Anisotropic chiral Rabi model: which of two sectors lies lower

A doublet (σz = ±1, σ₊ = σ₋† = |↑⟩⟨↓|) couples to untruncated oscillators a and b. In units of a's quantum,
H = a†a + b†b + 0.25σz + (aσ₊ + a†σ₋) + 0.4(b†σ₊ + bσ₋).
E₁ is the lowest energy among the states that H connects to |0,0,↓⟩ (no quanta in a, none in b), and E₂ the same for |0,0,↑⟩. Enclose E₂ − E₁.

Bounds, which may include a small safety margin, are rounded outwards (lower ones down, upper ones up), and pivots are rounded down. Gaps come from the printed numbers.

First sector. aσ₊ annihilates |0,0,↓⟩, and b†σ₊ and a†σ₋ alternately generate |0,0,↓⟩, |0,1,↑⟩, |1,1,↓⟩, |1,2,↑⟩, |2,2,↓⟩, …. In this chain d(n) = ⟨n|H|n⟩ and β(n) = ⟨n−1|H|n⟩², counting sites from 0.
|j,j,↓⟩: d(2j) = j + j − 0.25 = 2j − 0.25, β(2j) = j.
|j,j+1,↑⟩: d(2j+1) = j + (j+1) + 0.25 = 2j + 1.25, β(2j+1) = 0.16(j+1).
Thus d = −0.25, 1.25, 1.75, 3.25, 3.75, 5.25, 5.75, 7.25, … and β = 0, 0.16, 1, 0.32, 2, 0.48, 3, 0.64, ….

Second sector. bσ₋ annihilates |0,0,↑⟩, and a†σ₋ and b†σ₊ alternately generate |0,0,↑⟩, |1,0,↓⟩, |1,1,↑⟩, |2,1,↓⟩, |2,2,↑⟩, ….
|j,j,↑⟩: d(2j) = j + j + 0.25 = 2j + 0.25, β(2j) = 0.16j.
|j+1,j,↓⟩: d(2j+1) = (j+1) + j − 0.25 = 2j + 0.75, β(2j+1) = j+1.
Thus d = 0.25, 0.75, 2.25, 2.75, 4.25, 4.75, 6.25, 6.75, … and β = 0, 1, 0.16, 2, 0.32, 3, 0.48, 4, ….

In the second sector, ψ = (20, −16, 3, −1) has Σψ² = 666 and Σdψ² = 100 + 192 + 20.25 + 2.75 = 315, and the links subtract 2(320√1 + 48√0.16 + 3√2) ≥ 686.88, so ⟨H⟩ ≤ (315 − 686.88)/666 ≤ −0.558. For any weight q > 0, a link can lower the energy by at most qψ(n)² + (β/q)ψ(n−1)², by a completed square. So H ≥ diag R, with R(n) = d(n) − q(n) − β(n+1)/q(n+1) and q(0) = 0. In the first sector, q(2j) = 1.25j and q(2j+1) = 1.25(j+1) give
R(2j) = 2j − 0.25 − 1.25j − 0.128 = 0.75j − 0.378,
R(2j+1) = 2j + 1.25 − 1.25(j+1) − 0.8 = 0.75j − 0.8.
Beyond site 3, R(n) ≥ R(5) = 0.7 ≥ x = −0.391, so there the pivots of H − x, eliminated inwards by p(n) = d(n) − x − β(n+1)/p(n+1), are at least q(n). From q(4) = 2.5, rounding down:
p(3): 3.641 − 2/2.5 → 2.841
p(2): 2.141 − 0.32/2.841 → 2.028
p(1): 1.641 − 1/2.028 → 1.147
p(0): 0.141 − 0.16/1.147 → 0.001
All are positive, so E₁ ≥ −0.391 > −0.558 ≥ E₂.

Conversely, for E₁, ψ = (50, −17, 8, −1) has Σψ² = 2854 and Σdψ² = −625 + 361.25 + 112 + 3.25 = −148.5, and the links subtract 2(850√0.16 + 136√1 + 8√0.32) ≥ 961, so ⟨H⟩ ≤ (−148.5 − 961)/2854 ≤ −0.388. For E₂, q(2j) = 1.25j and q(2j+1) = 1.25(j+1) give
R(2j) = 2j + 0.25 − 1.25j − 0.8 = 0.75j − 0.55,
R(2j+1) = 2j + 0.75 − 1.25(j+1) − 0.128 = 0.75j − 0.628.
Beyond site 3, R(n) ≥ R(5) = 0.872 ≥ x = −0.561, and from q(4) = 2.5:
p(3): 3.311 − 0.32/2.5 → 3.183
p(2): 2.811 − 2/3.183 → 2.182
p(1): 1.311 − 0.16/2.182 → 1.237
p(0): 0.811 − 1/1.237 → 0.002
Hence 0.167 ≤ E₁ − E₂ ≤ −0.388 + 0.561 = 0.173.

With more digits, and the two gaps' sum relative to the splitting of about 0.170:
last site kept | E₁ | E₂ | both gaps/splitting | decided | time
1 | [−0.432, −0.349] | [−0.582, −0.530] | 0.79 | yes | 7 ms
2 | [−0.3900, −0.3868] | [−0.5617, −0.5527] | 0.072 | yes | 8 ms
3 | [−0.38959, −0.38896] | [−0.55919, −0.55887] | 0.0056 | yes | 8 ms
4 | [−0.389313, −0.389299] | [−0.559065, −0.559031] | 2.8e-4 | yes | 5 ms
5 | [−0.3893096, −0.3893081] | [−0.55905391, −0.55905328] | 1.3e-5 | yes | 5 ms
So −0.1697459 ≤ E₂ − E₁ ≤ −0.1697436 from the last row, against 0.5 without the coupling. The last row's upper states have ⟨a†a⟩ ≈ 0.0264, ⟨b†b⟩ ≈ 0.133 and ⟨σz⟩ ≈ −0.788, against ⟨a†a⟩ ≈ 0.408, ⟨b†b⟩ ≈ 0.0156 and ⟨σz⟩ ≈ 0.216 (uncertified).

With the couplings scaled by λ:
λ | E₂ − E₁
0.25 | [0.402, 0.403]
0.5 | [0.214, 0.215]
0.75 | [0.0148, 0.0149]
1 | [−0.170, −0.169]
1.25 | [−0.323, −0.322]
1.5 | [−0.431, −0.430]
2 | [−0.527, −0.526]
Both levels are continuous in λ, so they cross between λ = 0.75 and 1.